Contact forces on a line: energy bounds for ABCD with masses 1 : 4 : 2 : 2

Particles on a continuous line, at zero total momentum, have H = Σpᵢ²/2mᵢ − Σgᵢⱼ δ(xᵢ − xⱼ), with ħ = 1, masses m_A = 1, m_B = 4, m_C = 2 and m_D = 2, and couplings g_AB = 2, g_AC = 2, g_AD = −1, g_BC = 3, g_BD = 2 and g_CD = 3. Bound the bottom E of the spectrum of ABCD, and test its stability.

Bounds given as decimals are rounded outwards (lower ones down, upper ones up), and decimal values of ε down. Percentages come from the printed numbers.

Pairs. If the kinetic energy is shared out as Σaᵢⱼpᵢⱼ², with pᵢⱼ conjugate to xᵢ − xⱼ, each attractive pair contributes at least −g²/4a. With μ the reduced mass, the naive a = 1/(6μ) drops the pairs' overall motion, and Hall and Post's a = (mᵢ + mⱼ)/(2μΣm) does not. Their optimized version also mixes spectators' momenta into each pᵢⱼ (particles are numbered alphabetically). Percentages are gaps to the best upper bound, relative to its size.
The attractive pairs AB, AC, BC, BD and CD get a = (5/24, 1/4, 1/8, 1/8, 1/6) and E ≥ −24/5 − 4 − 18 − 8 − 27/2 = −483/10 (129%), or a = (25/72, 1/4, 1/4, 1/4, 2/9) and E ≥ −72/25 − 4 − 9 − 4 − 81/8 ≥ −30.01 (43%). With p₁₂ = (p₁ − p₂)/2 − (49/130)p₃ − (51/130)p₄, p₁₃ = (p₁ − p₃)/2 − (15/46)p₂ − (49/138)p₄, p₂₃ = (p₂ − p₃)/2 + (1/10)p₁ + (1/20)p₄, p₂₄ = (p₂ − p₄)/2 + (11/50)p₁ + (7/50)p₃ and p₃₄ = (p₃ − p₄)/2 + (7/54)p₁ + (5/54)p₂, the shares can be a = (0.3205, 0.3567, 0.2793, 0.1999, 0.3260), rounded down, and E ≥ −25.89 (23%).

Orderings. Cut space into the orderings of the particles, and split each contact's g into shares y and y′ for the two orderings that meet there. In one ordering, give the particles numbers u that step up by y from left to right. Completing the squares |∂ᵢΨ + 2mᵢuᵢΨ|², with Σmu shifted to 0, absorbs those shares and leaves the energy ε = −2[Σmu² − (Σmu)²/Σm], so E ≥ min ε. One choice is y = g/2. Another is Barta's, 2mᵢuᵢ = −∂ᵢ ln ψ for ψ = exp(−Σκᵢⱼ|xᵢ − xⱼ|) with κ = μg, and then ε is ψ's local energy. Mirror images are counted together.
Here κ = 8/5 (AB), 4/3 (AC), −2/3 (AD), 4 (BC), 8/3 (BD) and 3 (CD).
ordering | ε for y = g/2 | 2mu from ψ | its ε
ABCD | −295/9 | −34/15, −76/15, 7/3, 5 | −241/18
ABDC | −23 | −34/15, −76/15, −1, 25/3 | −421/18
ACBD | −205/9 | −34/15, −17/3, 44/15, 5 | −1613/90
ACDB | −29 | −34/15, −17/3, −1/3, 124/15 | −115/6
ADBC | −121/9 | −34/15, −19/3, 4/15, 25/3 | −899/30
ADCB | −253/9 | −34/15, −19/3, 1/3, 124/15 | −127/6
BACD | −35 | −124/15, 14/15, 7/3, 5 | −1493/90
BADC | −11 | −124/15, 14/15, −1, 25/3 | −2393/90
BCAD | −157/9 | −124/15, −1/3, 18/5, 5 | −213/10
BDAC | −61/9 | −124/15, 1/3, −2/5, 25/3 | −2341/90
CABD | −20 | −25/3, 2/5, 44/15, 5 | −743/30
CBAD | −106/9 | −25/3, −4/15, 18/5, 5 | −301/10
Halving is limited by BACD, where u = (0, 1, 2, 7/2) and E ≥ −2[67/2 − 12²/9] = −35 (66%). Barta's choice is limited by CBAD, and gives E ≥ −301/10 (43%).

Best shares. Maximizing min ε, with y + y′ ≥ g at each contact, is a convex problem, whose solution is rounded here. The last column compares its multipliers with the orderings' probabilities in the best one-term trial state, each rounded so that they add up to 1.
ordering | y | ε | probability
ABCD | 0.754, 1.294, 1.117 | −21.25 | 0.133 / 0.158
ABDC | 0.593, 0.688, 1.883 | −21.24 | 0.116 / 0.113
ACBD | 0.155, 1.706, 1.094 | −21.25 | 0.140 / 0.154
ACDB | −0.085, 1.606, 0.906 | −21.24 | 0.097 / 0.102
ADBC | −0.383, 1.312, 1.777 | −21.25 | 0.127 / 0.108
ADCB | −0.446, 1.394, 1.223 | −21.24 | 0.103 / 0.100
BACD | 1.246, 0.449, 0.995 | −21.25 | 0.045 / 0.049
BADC | 1.407, −0.626, 2.005 | −21.24 | 0.038 / 0.035
BCAD | 1.274, 1.551, −0.554 | −21.24 | 0.048 / 0.046
BDAC | 1.099, −0.374, 2.085 | −21.25 | 0.037 / 0.034
CABD | 1.845, 0.376, 0.901 | −21.24 | 0.056 / 0.051
CBAD | 1.726, 1.624, −0.617 | −21.24 | 0.060 / 0.050
So E ≥ −21.25 (0.95%, 0.1 s).

Upper bounds. The state exp(−Σ c × gap between neighbours) is continuous if each rate c depends only on the two groups that the gap separates, and an ordering then has weight Π1/c, as does its mirror image.
Barta's ψ has c = 34/15 (A|BCD), 124/15 (B|ACD), 25/3 (C|ABD), 5 (D|ABC), 22/3 (AB|CD), 119/15 (AC|BD) and 43/5 (AD|BC), and the weighted mean of its ε gives E ≤ −20.67. Rates (2.6, 8.4, 7.8, 5.6, 7.9, 8.1, 8.3) give −20.94, and a sum of six such terms gives −21.05 (5.3 s).

Result. The same method bounds the fragments, whose energies are the break-up thresholds. For the whole cluster, −21.25 ≤ E ≤ −21.05. The thresholds obey E(BCD) ≥ −17.44, E(ABC) ≥ −11.11, E(CD) + E(AB) ≥ −6.10 and E(BC) + E(AD) ≥ −6.00, and the rest are no lower than the last, so ABCD is stable by at least 3.6.